Bounds without integrals for a linear rotor in an axial field

(a) A linear rotor has H = L² + V with V = cos θ + 2 cos³θ, in units of its rotational constant. E₀ is its lowest energy with L_z = 2. Enclose E₀ between the extremes of local energies.
(b) As in (a), with V = 2 cos θ + 2 cos³θ.
(c) As in (a), with V = 16 cos θ + 2 cos³θ.

Bounds are rounded outwards (lower ones down, upper ones up). Gaps and percentages come from the rounded numbers as printed.

(a) Writing ψ = f(θ) sin²θ e^(2iϕ) turns H into −∇² + V on f, where ∇²f = f″ + 5f′ cot θ, with weight sin⁵θ, and V gains the constant 6. With c = cos θ ∈ [−1, 1] and the constant 6 included, V = 2c³ + c + 6.

The positive function φ = exp(−∫W dθ) has the local energy U = Hφ/φ = V + div W − W², where div W = W′ + 5W cot θ. Barta's inequality gives E₀ ≥ inf U. If φ has finite energy, its energy is an average of U, so E₀ ≤ sup U too.

With W = (bc² + a) sin θ, U = b²c⁶ + (2ab − b²)c⁴ + (8b + 2)c³ + (a² − 2ab)c² + (6a − 2b + 1)c + 6 − a², and inf U is largest near a = −0.250 and b = −0.249. For W = (−c²/4 − 1/4) sin θ,
  div W = −2c³ − c and W² = −c⁶/16 − c⁴/16 + c²/16 + 1/16
  U = c⁶/16 + c⁴/16 − c²/16 + 95/16
  U − 160/27 = c⁶/16 + c⁴/16 − c²/16 + 5/432 = (c² − 1/3)²(c²/16 + 5/48) ≥ 0
so E₀ ≥ 160/27 > 5.9259.

The same form can make sup U small instead. For W = (−c²/4 − 1/4) sin θ,
  div W = −2c³ − c and W² = −c⁶/16 − c⁴/16 + c²/16 + 1/16
  U = c⁶/16 + c⁴/16 − c²/16 + 95/16
  6 − U = −c⁶/16 − c⁴/16 + c²/16 + 1/16 = (1 − c²)(c⁴/16 + c²/8 + 1/16) ≥ 0
so E₀ ≤ 6. Here φ is smooth and bounded.

So 5.9259 ≤ E₀ ≤ 6.0000, a gap of 0.83% of the height above the bottom of the well (8.93). Numerically (uncertified) E₀ ≈ 5.93288. On the same scale the lower bound misses it by 0.078%, and the upper by 0.75%.

(b) With c = cos θ ∈ [−1, 1] and the constant 6 included, V = 2c³ + 2c + 6.

With W = a sin θ, U = 2c³ + a²c² + (6a + 2)c + 6 − a², and inf U is largest near a = −0.556. For W = −(7/12) sin θ,
  div W = −7c/2 and W² = 49/144 − 49c²/144
  U = 2c³ + 49c²/144 − 3c/2 + 815/144
  U − 743/144 = 2c³ + 49c²/144 − 3c/2 + 1/2 = 2(c − 1/2)²(c + 1) + 49c²/144 ≥ 0
so E₀ ≥ 743/144 > 5.15.

The same form can make sup U small instead. For W = −(3/5) sin θ,
  div W = −18c/5 and W² = 9/25 − 9c²/25
  U = 2c³ + 9c²/25 − 8c/5 + 141/25
  32/5 − U = −2c³ − 9c²/25 + 8c/5 + 19/25 = (1 − c)[2(c + 59/100)² + 319/5000] ≥ 0
so E₀ ≤ 32/5 = 6.4. Here φ is smooth and bounded.

So 5.15 ≤ E₀ ≤ 6.40, a gap of 13% of the height above the bottom of the well (9.83). Numerically (uncertified) E₀ ≈ 5.830. On the same scale the lower bound misses it by 6.9%, and the upper by 5.8%.

(c) With c = cos θ ∈ [−1, 1] and the constant 6 included, V = 2c³ + 16c + 6.

With W = a sin θ, U = 2c³ + a²c² + (6a + 16)c + 6 − a², and inf U is largest near a = −2.14. For W = −(13/6) sin θ,
  div W = −13c and W² = 169/36 − 169c²/36
  U = 2c³ + 169c²/36 + 3c + 47/36
  U − 18/25 = 2c³ + 169c²/36 + 3c + 527/900 = (c + 5/12)²(2c + 1009/436) + (700/981)(c + 203/400)² ≥ 0
so E₀ ≥ 18/25 = 0.72.

The same form can make sup U small instead. For W = −3 sin θ,
  div W = −18c and W² = 9 − 9c²
  U = 2c³ + 9c² − 2c − 3
  6 − U = −2c³ − 9c² + 2c + 9 = (c + 1)(1 − c)(2c + 9) ≥ 0
so E₀ ≤ 6. Here φ is smooth and bounded.

So 0.72 ≤ E₀ ≤ 6.00, a gap of 28% of the height above the bottom of the well (18.9). Numerically (uncertified) E₀ ≈ 0.880. On the same scale the lower bound misses it by 0.85%, and the upper by 27%.